The form factor and mean inverse square radius of a quark pair in the Cornell potential, for l = 1

One particle moves in the 3D continuum with H = −½∇² + V, where V = −3/(2r) + r. Its lowest state with angular momentum l = 1 is ψ, with energy E₀. Enclose the form factor F = ⟨sin(qr)/(qr)⟩ at q = 1 and the mean inverse square radius ⟨1/r²⟩, using trial functions that are r exp(−κr) times a polynomial of n terms. Bounds are rounded outwards. Widths are taken from the printed bounds; other table entries, intermediate steps and diagnostics use unrounded values.

The bound τ is rounded up, except where it multiplies another number. The table's energies E and the margin after “within” are rounded up too.

As r is convex in 1/r, it lies above its tangent at r = 2, 4 − 4/r. So V ≥ 4 − 11/(2r), and the second l = 1 level is at least β = 4 − (11/2)²/18 = 167/72 ≈ 2.319.

Take the radial trial function φ = (1 + 3r)g, with g = r exp(−9r/4). Averages over the density g²r² are [rᵏ] = (k + 4)!/(24×(9/2)ᵏ). Hφ = hg, with h = −3/r + 423/32 − 211r/32 + 3r². The squared norm is 1 + 20/3 + 40/3 = 21, while [(1 + 3r)h] = −27/8 + 135/32 + 2645/72 − 895/36 + 560/27 = 28909/864 ≈ 33.4595 and [h²] = 243/16 − 11421/128 + 219441/1024 − 54705/256 + 628685/3456 − 7385/81 + 8960/243 = 13481255/248832 ≈ 54.1781. So E ≈ 1.5933, which before rounding leaves the variance σ² ≈ 0.041278. By Temple and Eckart, φ's angle to ψ has tan θ ≤ τ = σ/(β − E) = 0.20317/0.72614 ≈ 0.2798.

Expanding ⟨ψ|A|φ⟩ about either state shows that their means differ by at most τ(Δ + Δ_ψ), where Δ and Δ_ψ are the standard deviations of A in φ and ψ. For A = sin(r)/(r), φ has ⟨A⟩ ≈ 0.6606 and ⟨A²⟩ ≈ 0.48495, so Δ = 0.2203. The gap limits ψ's spread: Aψ's excited part has the energy ½⟨A′²⟩, so Δ_ψ² ≤ ⟨A′²⟩/(2(β − E)) ≤ 0.4150², as |A′| ≤ 1/2. So ⟨A⟩ ≤ 0.6606 + 0.2798×(0.2203 + 0.4150) ≈ 0.8384, and likewise ⟨A⟩ ≥ 0.482.

For A = 1/r², Hardy's inequality for l = 1 gives A ≤ 8T/9. For l = 1, the kinetic energy T obeys T/2 − 3/(2r) ≥ −9/16, so T ≤ 2(H + 9/16). The error δ = φ − ψ cos θ has ‖δ‖² ≤ τ²/(1 + τ²) = 0.07261 and, by Temple, ⟨δ|H − E₀|δ⟩ = E − E₀ ≤ σ²/(β − E) = 0.056846. So ⟨δ|T|δ⟩ ≤ 2(0.0568 + 0.0726×2.156) ≈ 0.427. In φ, ⟨A⟩ = 93/112 ≈ 0.8304, and since √⟨A⟩ is a norm, cos θ √⟨A⟩ in ψ is within 0.616 of 0.9112. That gives [0.08, 2.52].

Each row takes the round κ with the least τ, in a range set by a numerical estimate of ⟨r⟩, with round coefficients up to n = 2 and Ritz vectors beyond, all evaluated in exact rationals. The times leave out the search:
n | κ | ms | E | σ | τ | F in φ | in ψ | ⟨1/r²⟩ in φ | in ψ
1 | 3/2 | 0.4 | 1.66667 | 0.477 | 0.731 | 0.5832 | [0.06, 1.00] | 0.7500 | [0.00, 7.98]
2 | 9/4 | 0.6 | 1.59331 | 0.203 | 0.280 | 0.6606 | [0.482, 0.839] | 0.8304 | [0.08, 2.52]
3 | 8/3 | 0.9 | 1.58793 | 0.0728 | 0.0995 | 0.6589 | [0.596, 0.722] | 0.8042 | [0.45, 1.27]
4 | 9/4 | 2 | 1.58676 | 0.0342 | 0.0467 | 0.6620 | [0.633, 0.691] | 0.8054 | [0.62, 1.01]
6 | 3 | 2 | 1.58655 | 0.00383 | 0.00523 | 0.6627 | [0.6594, 0.6659] | 0.8056 | [0.784, 0.828]
8 | 3 | 3 | 1.58655 | 0.000479 | 0.000654 | 0.66267 | [0.66226, 0.66308] | 0.8056 | [0.8029, 0.8083]
12 | 7/2 | 6 | 1.58655 | 9.06×10⁻⁶ | 1.24×10⁻⁵ | 0.662675 | [0.662667, 0.662683] | 0.80562 | [0.80557, 0.80568]

The last intervals are 0.0024% and 0.014% of their middles wide. Finite differences (uncertified) give F = 0.6627 and ⟨1/r²⟩ = 0.8056, and the rest of the spectrum from 3.05, so β keeps 50% of the gap. The worked φ's true tan θ is 0.048, against 0.28. For F, the true Δ_ψ is 0.206, against the last row's bound of 0.413.